21 free fermions in a polyomino of 13 squares

· · A B C ·
· D E F G H
I J K L M ·

A to M are unit squares. Spinless fermions fill the lowest 21 levels λₙ of the continuum −∇² in their union, which has hard walls. Bound each level and the total energy. Which level is sin πx sin πy?

Bounds are rounded outwards (lower ones down, upper ones up). Gaps and percentages come from the printed bounds.

With area 13, the Li–Yau bound on the sum is 2π×21²/13 ≥ 213.1. Cutting the region into rectangles, and freeing each side that isn't entirely wall, lowers every level. A rectangle's levels are π² times the sum of (half-waves/length)² along x and y:

piece | size | hard on | levels/π²
ABCEFGKLM | 3×3 | bottom, top | 0 + (1/3)² = 1/9; (1/3)² + (1/3)² = 2/9; 0 + (2/3)² = 4/9; (1/3)² + (2/3)² = 5/9; (2/3)² + (1/3)² = 5/9; (2/3)² + (2/3)² = 8/9; 0 + 1 = 1; (1/3)² + 1 = 10/9; 1 + (1/3)² = 10/9; (2/3)² + 1 = 13/9; 1 + (2/3)² = 13/9; 0 + (4/3)² = 16/9; (1/3)² + (4/3)² = 17/9; (4/3)² + (1/3)² = 17/9; 1 + 1 = 2; too high: (2/3)² + (4/3)² = 20/9
DJ | 1×2 | bottom, top | 0 + (1/2)² = 1/4; 0 + 1 = 1; 1 + (1/2)² = 5/4; 1 + 1 = 2; too high: 0 + (3/2)² = 9/4
H | 1×1 | right, bottom, top | (1/2)² + 1 = 5/4; too high: (3/2)² + 1 = 13/4
I | 1×1 | left, bottom, top | (1/2)² + 1 = 5/4; too high: (3/2)² + 1 = 13/4

Hard partitions raise every level:

piece | size | levels/π²
ABCEFGKLM | 3×3 | (1/3)² + (1/3)² = 2/9; (1/3)² + (2/3)² = 5/9; (2/3)² + (1/3)² = 5/9; (2/3)² + (2/3)² = 8/9; (1/3)² + 1 = 10/9; 1 + (1/3)² = 10/9; (2/3)² + 1 = 13/9; 1 + (2/3)² = 13/9; (1/3)² + (4/3)² = 17/9; (4/3)² + (1/3)² = 17/9; 1 + 1 = 2; (2/3)² + (4/3)² = 20/9; (4/3)² + (2/3)² = 20/9; 1 + (4/3)² = 25/9; (4/3)² + 1 = 25/9; (1/3)² + (5/3)² = 26/9; (5/3)² + (1/3)² = 26/9; too high: (2/3)² + (5/3)² = 29/9
DJ | 1×2 | 1 + (1/2)² = 5/4; 1 + 1 = 2; too high: 1 + (3/2)² = 13/4
H, I | 1×1 | 1 + 1 = 2; too high: 1 + 2² = 5

Crouzeix–Raviart levels μₙ on triangles of diameter at most h give 1/λₙ ≤ 1/μₙ + (0.1893h)² (Liu). This proves λ₂₄ ≥ 30.4, which lets the Lehmann–Goerisch method turn 23 piecewise polynomial Ritz functions into lower bounds. Level by level, there are four lower bounds and two upper ones:

n | ≥ cut | ≥ enclosing 6×3 box | ≥ Liu | ≥ Lehmann | ≤ Ritz | ≤ partitioned
1 | 1.09 | 1.37 | 1.88 | 1.88791 | 1.88792 | 2.20
2 | 2.19 | 2.19 | 3.84 | 3.86506 | 3.86508 | 5.49
3 | 2.46 | 3.56 | 5.33 | 5.34879 | 5.34880 | 5.49
4 | 4.38 | 4.66 | 6.28 | 6.31368 | 6.31370 | 8.78
5 | 5.48 | 5.48 | 8.52 | 8.56551 | 8.56553 | 10.97
6 | 5.48 | 5.48 | 9.31 | 9.39166 | 9.39170 | 10.97
7 | 8.77 | 6.85 | 10.76 | 10.81603 | 10.81604 | 12.34
8 | 9.86 | 7.95 | 11.50 | 11.58818 | 11.58821 | 14.26
9 | 9.86 | 8.77 | 12.70 | 12.79070 | 12.79074 | 14.26
10 | 10.96 | 10.14 | 13.91 | 13.99365 | 13.99366 | 18.65
11 | 10.96 | 10.96 | 14.49 | 14.59592 | 14.59595 | 18.65
12 | 12.33 | 10.96 | 16.11 | 16.21206 | 16.21209 | 19.74
13 | 12.33 | 11.24 | 17.63 | 17.77516 | 17.77519 | 19.74
14 | 12.33 | 12.33 | 18.34 | 18.51167 | 18.51169 | 19.74
15 | 14.25 | 14.25 | 19.60 | 19.73920 | 19.73921 | 19.74
16 | 14.25 | 14.25 | 20.13 | 20.33624 | 20.33634 | 21.94
17 | 17.54 | 14.53 | 21.15 | 21.35316 | 21.35322 | 21.94
18 | 18.64 | 16.72 | 23.13 | 23.40484 | 23.40500 | 27.42
19 | 18.64 | 17.82 | 24.44 | 24.73048 | 24.73074 | 27.42
20 | 19.73 | 17.82 | 24.71 | 24.94131 | 24.94169 | 28.52
21 | 19.73 | 18.64 | 26.29 | 26.58776 | 26.58835 | 28.52

Below, bracketing sums the cut and partitioned columns, and the finer Liu row and the last row sum theirs. The other rows are separate runs. Rows with a polynomial degree use Lehmann–Goerisch and Ritz, on meshes that are plain or graded towards the re-entrant corners. Liu's totals are compared with the last upper bound.

method | size | total ≥ | total ≤ | gap/upper | time
bracketing | 4 and 4 pieces | 231 | 357 | 35% | –
Liu, h = 0.35 | 588 edges | 278.1 | – | 11% | 70 ms
Liu, h = 0.088 | 9840 edges | 310.0 | – | 0.88% | 1.7 s
degree 2 | 173 functions | 251 | 325 | 23% | 30 ms
degree 3 | 415 functions | 310.0 | 313.5 | 1.1% | 40 ms
degree 3, graded | 823 functions | 311.5 | 313.1 | 0.51% | 80 ms
degree 5, graded | 3531 functions | 312.7489 | 312.7509 | 0.00064% | 0.3 s

The function sin πx sin πy vanishes on every grid line, so 2π² = 19.739… is an exact level. Only the enclosure of λ₁₅ contains it, so it is that level, and simple. It has 13 nodal domains, where Courant's theorem allows 15.